Spin conditions in density-matrix bounds: thioformaldehyde (H₂CS), (8e, 6o)

The model geometry, chosen for the triplet, is Cs, with these bond lengths in Å: C–S 1.69; each C–H 1.10. Angles: H1–C–H2 119°, H1–C–S 119°. H is the Coulomb Hamiltonian of 8 electrons in the 6 natural orbitals of a CASSCF/def2-SVP solution, averaged equally over ³A″ and ¹A′, with 8 inner orbitals (6 a′, 2 a″) kept full. This finite model is defined by its integrals in double precision, and its lower bounds say nothing about the continuum.

Orbitals (Cs labels; main atomic weights):
1 (a′): on S; S 3s 86%, C 2p 10%
2 (a′): σ(C–S); S 3p 55%, C 2p 33%
3 (a′): π(C–S); S 3p 66%, C 2p 33%
4 (a″): S 3p
5 (a′): π*(C–S); C 2p 64%, S 3p 33%
6 (a′): σ*(C–S); S 3p 41%, C 2p 28%

The determinant Φ with occupations |222110⟩ and unpaired spins up lies at −436.3085 hartree. E is H's lowest triplet eigenvalue, in millihartree (mEh) from there, and −E will be called the correlation energy. How much does each way of imposing the spin tighten the lower bound, and can the bounds order the triplet and the singlet of this H?

Energy bounds are rounded outwards (lower ones down, upper ones up). The gaps and percentages that follow come from the printed numbers, and are rounded up where marked ≤.

⟨H⟩ is linear in the one- and two-electron density matrices (the moments), so its minimum under conditions that every state obeys is a lower bound, here certified in interval arithmetic. The minimizing moments are called the optimum. With annihilators a, occupations n = a†a and their total N, ⟨B†B⟩ ≥ 0 for any linear combination B of monomials aa (D), a†a† (Q) or a†a (G). For aaa (T1) or a†aa (T2), the three-electron terms cancel in ⟨B†B + BB†⟩ ≥ 0. T2′ is ⟨B†B + CC†⟩ ≥ 0, where C is of type a†aa and B adds single annihilators to it.

Full CI (50 ³A″ functions) gives a state Ψ with the leading weights |222110⟩ 0.942, |221120⟩ 0.038, |202112⟩ 0.0071, |211121⟩ 0.0067, |212111⟩ 0.0030, |122111⟩ 0.0015 and occupations 1.997, 1.974, 1.953, 1.000, 1.046, 0.029. Ψ proves E ≤ −42.078 and is numerically exact, so a lower bound's gap to that is its own slack. The lowest singlet (¹A′, led by |222200⟩ 0.892, |220220⟩ 0.048) is at most −110.985 and the lowest quintet (⁵A″, led by |221111⟩ 0.972, |211112⟩ 0.019) is at most 350.2.

With only ⟨X(N − 8)⟩ = 0, for X = 1 or a†a, every spin is admitted, so the singlet caps the bound at −110.985. ⟨X(S_z − 1)⟩ = 0 admits every S ≥ 1. ⟨S²⟩ = 2 on spin-averaged moments admits mixtures, such as 2/3 singlet and 1/3 quintet (2/3×0 + 1/3×6 = 2). Those trial states give 2/3×(−110.985) + 1/3×350.2 ≈ 42.7, which is above E, so this mixture does no harm. One can also fix ⟨S²⟩ together with any S_z of the triplet. In the top component, S_z = 1, which is Ψ's and has 5 ↑ and 3 ↓ electrons, ⟨S₋S₊⟩ = 2 − 1×2 = 0, so ⟨XS₊⟩ = 0 as well.

Lower bounds on E, with gaps over the correlation energy:
imposed | moments | DQG | DQG+T1 | DQG+T1+T2′ | seconds | ⟨S²⟩ at DQG
no spin | 237 | −115.4 (174%) | −113.3 (169%) | −111.2 (164%) | 0.2/0.2/1.1 | 0.01
S², averaged | 237 | −48.83 (16%) | −44.94 (6.8%) | −42.522 (1.1%) | 0.1/0.2/1 | 2.00
S_z = 1 alone | 578 | −42.502 (1.0%) | −42.178 (0.24%) | −42.079 (≤ 0.0024%) | 0.5/0.9/5.2 | 2.00
S², S_z = 0 | 578 | −48.18 (15%) | −44.38 (5.5%) | −42.353 (0.65%) | 0.5/1.1/5.2 | 2.00
S², S_z = 1, S₊ | 578 | −42.491 (0.98%) | −42.169 (0.22%) | −42.079 (≤ 0.0024%) | 0.5/1.0/6.5 | 2.00

The top component closes 94% of the averaged DQG gap. In a true triplet, the projection theorem gives that component's n↑, n↓ = n/2 ± 1/2 ⟨s·S⟩ for an orbital with occupation n and spin s. At the DQG optima (uncertified):
orbital | n↑, n↓ in Ψ | top component | averaged n | averaged ⟨s·S⟩ | implied n↑, n↓
1 | 0.999, 0.998 | 0.999, 0.998 | 1.996 | 0.001 | 0.999, 0.998
2 | 0.988, 0.987 | 0.987, 0.986 | 1.964 | 0.011 | 0.988, 0.977
3 | 0.999, 0.954 | 0.999, 0.954 | 1.939 | 0.052 | 0.996, 0.944
4 | 0.999, 0.001 | 0.999, 0.002 | 1.032 | 0.974 | 1.003, 0.029
5 | 0.999, 0.047 | 0.999, 0.047 | 1.031 | 0.957 | 0.994, 0.037
6 | 0.016, 0.013 | 0.017, 0.013 | 0.039 | 0.005 | 0.022, 0.017
No triplet has n₄↑ = 1.003.

Even in the top component, the DQG optimum violates T1, for example on orbitals 3 [π(C–S)] and 4 [S 3p]. For B = a₄↓a₄↑a₃↓ (braces are anticommutators), {B†, B} = n₃↓n₄↑n₄↓ + (1−n₃↓)(1−n₄↑)(1−n₄↓) = 1 − n₃↓ − n₄↑ − n₄↓ + n₃↓n₄↑ + n₃↓n₄↓ + n₄↑n₄↓ has the rounded mean 0.0000 in Ψ, but −0.0005 in that optimum. Alone, this inequality gives E ≥ −42.481, closing 2.4% of the gap.

There too, the DQG optimum violates T2, for example on orbitals 1 [on S], 4 [S 3p] and 6 [σ*(C–S)]. Take B₁ = a†₁↑a₆↓a₄↓ and B₂ = a†₁↑a₄↓a₁↓.
rounded mean of | Ψ | DQG
{B₁†, B₁} = (1−n₁↑)n₄↓n₆↓ + n₁↑(1−n₄↓)(1−n₆↓) = n₁↑ − n₁↑n₄↓ − n₁↑n₆↓ + n₄↓n₆↓ | 0.98547 | 0.98531
{B₂†, B₂} = (1−n₁↑)n₁↓n₄↓ + n₁↑(1−n₁↓)(1−n₄↓) | 0.00030 | −0.00009
{B₁†, B₂} = −[(1−n₁↑)n₄↓ − n₁↑(1−n₄↓)]a†₆↓a₁↓ = (n₁↑ − n₄↓)a†₆↓a₁↓ | 0.01411 | 0.01487
The last column's −0.00009 for B₂ is already impossible, and the cross term makes it worse. For B = B₁ − 38B₂, ⟨B†B + BB†⟩ = 0.98531 − 1444×0.00009 − 76×0.01487 = −0.27477, against 0.34631 in Ψ. Alone, this 2×2 block gives E ≥ −42.481, closing 2.4% of the gap.

With averaged moments, the DQG optimum violates T1, for example on orbitals 2 [σ(C–S)], 5 [π*(C–S)] and 6 [σ*(C–S)]. Take B₁ = a₆↑a₅↑a₂↓ and B₂ = a₆↑a₅↓a₂↑.
rounded mean of | averaged Ψ | DQG
{B₁†, B₁} = n₂↓n₅↑n₆↑ + (1−n₂↓)(1−n₅↑)(1−n₆↑) = 1 − n₂↓ − n₅↑ − n₆↑ + n₂↓n₅↑ + n₂↓n₆↑ + n₅↑n₆↑ | 0.0046 | 0.0043
{B₂†, B₂} = n₂↑n₅↓n₆↑ + (1−n₂↑)(1−n₅↓)(1−n₆↑) | 0.0016 | 0.0001
{B₁†, B₂} = [n₆↑ + (1−n₆↑)]a†₂↓a†₅↑a₅↓a₂↑ = a†₂↓a†₅↑a₅↓a₂↑ | 0.0005 | 0.0041
In the last column the cross term's size exceeds the Cauchy–Schwarz limit √(0.0043×0.0001) = 0.0007. For B = B₁ − B₂, ⟨B†B + BB†⟩ = 0.0043 + 0.0001 − 2×0.0041 = −0.0038, against 0.0052 in the averaged Ψ.

The singlet is bounded with averaged moments and ⟨S²⟩ = 0. With the top component's bounds and the two trial energies, that encloses its height above the triplet.
conditions | singlet ≥ | at least | at most
DQG | −114.69 | −114.69 − (−42.078) = −72.612 | −110.985 − (−42.491) = −68.494
DQG+T1 | −113.00 | −113.00 − (−42.078) = −70.922 | −110.985 − (−42.169) = −68.816
DQG+T1+T2′ | −111.095 | −111.095 − (−42.078) = −69.017 | −110.985 − (−42.079) = −68.906
DQG proves that the singlet is the lower of the two in these orbitals, and the last rung pins the splitting to a width of 0.111, or 0.16% of the trial energies' difference.